Bottom of the lowest band, from local energies, in a square lattice with plane group p4mm

A particle in the infinite continuum has H = −∇² + V, where

V = 0.8 C₁ + 0.4 C₂ − 0.8 C₃
C₁ = cos x cos y
C₂ = cos 2x + cos 2y
C₃ = cos 2x cos y + cos x cos 2y

Lengths are in units of a/2π and energies of (2πħ/a)²/2m, for a square of side a. Reciprocal vectors G = (h, j) have integer entries, and |G|² = h² + j². Bound the least energy E₀, which is measured from V's mean.

Bounds are rounded outwards (lower ones down, upper ones up). Percentages come from the printed numbers.

Term by term V ≥ −(0.8×1 + 0.4×2 + 0.8×2) = −3.2, and subdividing the cell proves V ≥ v = −1.07. To improve on E₀ ≥ −1.07, write H = (∇ + ∇S)†·(∇ + ∇S) + ε, with S real and periodic. Here ε = V + ∇²S − |∇S|² is the local energy of exp(−S). The first term is nonnegative and annihilates exp(−S), so min ε ≤ E₀ ≤ max ε (Barta).

Build S from C₁, C₂ and C₃. Each symmetrized wave C below has −∇²C = tC, so its coefficient in ∇Cᵢ·∇Cⱼ is that in CᵢCⱼ times (tᵢ + tⱼ − t)/2.

wave | t | size at most
C₁ | 2 | 1
C₂ | 4 | 2
C₃ | 5 | 2
C₄ = cos x + cos y | 1 | 2
C₅ = cos 2x cos 2y | 8 | 1
C₆ = cos 3x + cos 3y | 9 | 2
C₇ = cos 3x cos y + cos x cos 3y | 10 | 2
C₈ = cos 3x cos 2y + cos 2x cos 3y | 13 | 2
C₉ = cos 4x + cos 4y | 16 | 2
C₁₀ = cos 4x cos y + cos x cos 4y | 17 | 2
C₁₁ = cos 3x cos 3y | 18 | 1
C₁₂ = cos 4x cos 2y + cos 2x cos 4y | 20 | 2

C₁² = 1/4 + (1/4) C₂ + (1/4) C₅, so |∇C₁|² = 1/2 − (1/2) C₅
C₁C₂ = C₁ + (1/2) C₇, so ∇C₁·∇C₂ = 2 C₁ − C₇
C₁C₃ = (1/4) C₄ + (1/4) C₃ + (1/4) C₆ + (1/4) C₈, so ∇C₁·∇C₃ = (3/4) C₄ + (1/4) C₃ − (1/4) C₆ − (3/4) C₈
C₂² = 1 + 2 C₅ + (1/2) C₉, so |∇C₂|² = 4 − 2 C₉
C₂C₃ = (1/2) C₄ + (1/2) C₃ + (1/2) C₈ + (1/2) C₁₀, so ∇C₂·∇C₃ = 2 C₄ + C₃ − C₈ − 2 C₁₀
C₃² = 1/2 + (1/2) C₁ + (1/4) C₂ + (1/2) C₇ + (1/4) C₉ + (1/2) C₁₁ + (1/4) C₁₂, so |∇C₃|² = 5/2 + 2 C₁ + (3/4) C₂ − (3/4) C₉ − 2 C₁₁ − (5/4) C₁₂

For S = s₁C₁ + s₂C₂ + s₃C₃, ε has mean −0.5 s₁² − 4 s₂² − 2.5 s₃², and its terms include C₁ times 0.8 − 2 s₁ − 4 s₁s₂ − 2 s₃², C₂ times 0.4 − 4 s₂ − 0.75 s₃² and C₃ times −0.8 − 5 s₃ − 0.5 s₁s₃ − 2 s₂s₃.

The coefficients 0.4, 0.1 and −0.16 would make ∇²S cancel V. Tuned for a term-by-term estimate, S = 0.31 C₁ + 0.095 C₂ − 0.15 C₃ gives
ε = −0.1404 + 0.0172 C₁ + 0.003125 C₂ + 0.00175 C₃ + 0.12675 C₄ + 0.04805 C₅ − 0.02325 C₆ + 0.0589 C₇ − 0.09825 C₈ + 0.034925 C₉ − 0.057 C₁₀ + 0.045 C₁₁ + 0.028125 C₁₂.
The waves add up to at most 0.9744 in size, so E₀ ≥ −1.115, which is no better than v.

Tuned for the true minimum, S = 0.22 C₁ + 0.073 C₂ − 0.14 C₃ gives
ε = −0.094516 + 0.25656 C₁ + 0.0933 C₂ − 0.06416 C₃ + 0.08708 C₄ + 0.0242 C₅ − 0.0154 C₆ + 0.03212 C₇ − 0.06664 C₈ + 0.025358 C₉ − 0.04088 C₁₀ + 0.0392 C₁₁ + 0.0245 C₁₂.
At (π/2, π/2), ε ≈ −0.255, and subdivision proves −0.270 ≤ ε ≤ 0.78 everywhere.

Since min ε is concave in S, it can be maximized numerically, and then proved by subdivision. The listed waves join S in order of their terms' sizes in the last ε above. The shortfall is measured from the upper end of −0.1500581 ≤ E₀ ≤ −0.1500580, which Ritz's method and a Schur complement give in 506 fully symmetric functions (the ground state is positive, so it has that symmetry).

waves in S | rounded coefficients of C₁, C₂, C₃ | E₀ ≥ | relative shortfall | time
C₁, C₂ and C₃ | 0.22, 0.073, −0.14 | −0.268 | 79% | 48 ms
+ C₄, C₈ | 0.34, 0.088, −0.13 | −0.206 | 37% | 0.1 s
+ C₇, C₉, C₁₀ | 0.32, 0.092, −0.14 | −0.178 | 19% | 0.1 s
+ C₅, C₆, C₁₁, C₁₂ | 0.33, 0.096, −0.14 | −0.1587 | 5.8% | 0.2 s
+ 12 more from the previous row's ε | 0.33, 0.097, −0.14 | −0.15102 | 0.64% | 1.3 s
+ 24 more from the previous row's ε | 0.33, 0.097, −0.14 | −0.150112 | 0.036% | 6.4 s

Second-order perturbation theory gives −0.8²×(1/4)/2 − 0.4²×1/4 − 0.8²×(1/2)/5 ≈ −0.1840, which is provably too low, by about 23% of |E₀|.

Scale V by λ, and compare the first row's bound and relative shortfall with those of the Schur complement on the 5 functions of least t, which lowers λV among the rest to a floor proved afresh for each λ. Barta's bounds use the unrounded coefficients.

λ | E₀ at most | floor of λV | rounded coefficients in S | Barta | Schur
0.25 | −0.01076421 | −0.267 | 0.082, 0.023, −0.039 | −0.0246 (129%) | −0.01076501 (0.0074%)
1 | −0.1500580 | −1.07 | 0.22, 0.073, −0.14 | −0.268 (79%) | −0.15050 (0.29%)
4 | −1.60 | −4.27 | 0.47, 0.19, −0.39 | −2.05 (28%) | −1.73 (8.1%)
16 | −10.79 | −17.1 | 0.92, 0.40, −0.95 | −11.67 (8.2%) | −17.1 (58%)

Barta's bound is the higher only at λ = 16.